Lowest level of a quantum-well structure with 500 meV barriers

In this cross-section the outer rectangles reach to infinity. The inner columns are 3, 5 and 4 nm wide, and the inner rows, from the top, 5 and 3 nm high.

  1    2   [3]   4    5
  6   [7]  [8]  [9] [10]
 11   12  [13] [14]  15
 16   17   18  [19]  20

Brackets mark the well material, with V = 0 and effective mass m = 0.04. Elsewhere V = 500 meV and m = 0.08. Bound the lowest level E of −∇·c∇ + V in the plane, where c = (38.1/m) meV·nm², and its binding energy below the continuum of the quantum wells. Where is the coarse lower bound's slack?

Bounds, including those on the binding energy, are rounded outwards (lower ones down, upper ones up). Gaps and binding energies come from the printed bounds.

In meV and nm, c = 952.5 in the well and 476.3 outside. Motion along any one column or row costs at least that line's one-dimensional lowest level ε.

line | well widths | ε ≥
column 1, 6, 11, 16 | no well | 500
column 2, 7, 12, 17 | 5 nm | 121.8
column 3, 8, 13, 18 | unbounded | 0
column 4, 9, 14, 19 | unbounded | 0
column 5, 10, 15, 20 | 5 nm | 121.8
row 1, 2, 3, 4, 5 | 5 nm | 121.8
row 6, 7, 8, 9, 10 | unbounded | 0
row 11, 12, 13, 14, 15 | 9 nm | 57
row 16, 17, 18, 19, 20 | 4 nm | 156

The outermost lines put the continuum's edge between 121.880 and 121.881. With ε as the potential along the other axis, and the smaller c throughout, the adiabatic bound is E ≥ 27.6 by columns and 45.9 by rows. Hard walls around a 9×8 nm rectangle give E ≤ 952.5×145π²/5184 ≤ 263.0, too high to show binding.

Hersch's method gives each shared border its own number p, and adds p∫ψ² over that border to the energy on one side and −p∫ψ² on the other, which changes nothing in total. Each rectangle then separates into intervals with these Robin coefficients at their ends (c∂ψ/∂n + pψ = 0), and E is at least the lowest rectangle's level. The table gives each interval's two coefficients and its ground state, with rounded constants and coordinates measured within the rectangle, and adds up the exact levels, each rounded down.

rectangle | x ends: ground state | y ends: ground state | level ≥
1 | (open, −270): exp(0.567x) | (−350, open): exp(−0.735y) | 500 − 153.1 − 257.3 = 89.6
2 | (270, −380): cosh(0.800x + 0.88) | (−220, open): exp(−0.462y) | 500 − 305.0 − 101.7 = 93.3
3 | (380, 310): cos(0.331x − 0.88) | (−150, open): exp(−0.157y) | 104.3 − 23.7 = 80.6
4 | (−310, 20): cosh(0.657(4−x) + 0.064) | (−310, open): exp(−0.651y) | 500 − 205.6 − 201.8 = 92.6
5 | (−20, open): exp(−0.0420x) | (−440, open): exp(−0.924y) | 500 − 0.9 − 406.6 = 92.5
6 | (open, −490): exp(1.03x) | (360, 350): sin(0.422y + 0.51) | 500 − 504.2 + 84.8 = 80.6
7 | (490, −190): sin(0.0424x + 0.082) | (290, 220): cos(0.294y − 0.80) | 1.7 + 82.2 = 83.9
8 | (190, 40): cos(0.199x − 0.79) | (90, 150): cos(0.212y − 0.42) | 37.7 + 42.7 = 80.4
9 | (−40, 170): cos(0.150x + 0.27) | (80, 310): cos(0.249y − 0.33) | 21.3 + 58.9 = 80.2
10 | (−170, open): exp(−0.178x) | (320, 440): cos(0.342y − 0.78) | −30.4 + 111.4 = 81.0
11 | (open, −260): exp(0.546x) | (270, −360): cosh(0.758y + 0.97) | 500 − 142.0 − 273.8 = 84.2
12 | (260, −340): cosh(0.717x + 1.0) | (390, −290): sinh(0.604y + 0.95) | 500 − 244.6 − 173.8 = 81.6
13 | (340, −20): sin(0.193x + 0.50) | (380, −90): sin(0.220y + 0.50) | 35.5 + 46.2 = 81.7
14 | (20, 300): cos(0.247x − 0.085) | (210, −80): cos(0.154y − 0.96) | 58.3 + 22.5 = 80.8
15 | (−300, open): exp(−0.630x) | (50, −320): cosh(0.688y + 0.15) | 500 − 189.0 − 225.5 = 85.5
16 | (open, −350): exp(0.735x) | (open, −270): exp(0.567y) | 500 − 257.3 − 153.1 = 89.6
17 | (350, −220): sinh(0.447x + 0.71) | (open, −390): exp(0.819y) | 500 − 95.1 − 319.4 = 85.5
18 | (220, −230): cosh(0.483x + 1.9) | (open, −380): exp(0.798y) | 500 − 111.2 − 303.3 = 85.5
19 | (230, 440): cos(0.369x − 0.58) | (open, −210): exp(0.220y) | 129.7 − 46.3 = 83.4
20 | (−440, open): exp(−0.924x) | (open, −50): exp(0.105y) | 500 − 406.6 − 5.3 = 88.1

Hence E ≥ 80.2, set by rectangle 9. Subdividing tightens this. Each row below uses the optimal p on its grid for the lower bound, and Rayleigh–Ritz with piecewise biquadratic functions for the upper one. Those end in exponential tails.

parts per inner side | per open side | numbers p | lower | upper | gap/binding | time
1 | 1 | 31 | 81.40 | 98.12 | 46% | 10 ms
2 | 2 | 142 | 84.56 | 86.28 | 4.8% | 30 ms
4 | 4 | 604 | 85.36 | 85.79 | 1.2% | 90 ms
8 | 8 | 2488 | 85.63 | 85.75 | 0.33% | 0.5 s
16 | 17 | 10676 | 85.712 | 85.741 | 0.080% | 4.4 s

It binds by 36.139 to 36.169 meV (the table divides by the first), where the adiabatic bound allows 76.0 and the certificate 41.7.

With undivided rectangles, the best p makes all 20 levels equal, and their Lagrange multipliers act as probabilities. On the best trial state the 20 inequalities have a total slack of 85.741 − 81.40 ≈ 4.3. The shares, uncertified, are:

rectangle | multiplier | trial probability | slack
8 | 27.8% | 29.7% | 5.3%
9 | 18.9% | 19.7% | 4.2%
3 | 12.6% | 11.0% | 7.0%
13 | 9.7% | 10.1% | 3.7%
14 | 9.0% | 8.8% | 1.9%
10 | 8.0% | 7.4% | 3.6%
7 | 4.9% | 4.7% | 3.2%
19 | 3.9% | 3.0% | 3.6%
4 | 1.3% | 1.5% | 25.7%
18 | 0.9% | 0.9% | 13.0%
15 | 0.8% | 0.9% | 13.0%
2 | 0.8% | 0.8% | 8.3%
12 | 0.5% | 0.6% | 5.4%
5 | 0.4% | 0.4% | 0.8%
20 | 0.2% | 0.2% | 0.5%
the other five together | 0.3% | 0.3% | 0.8%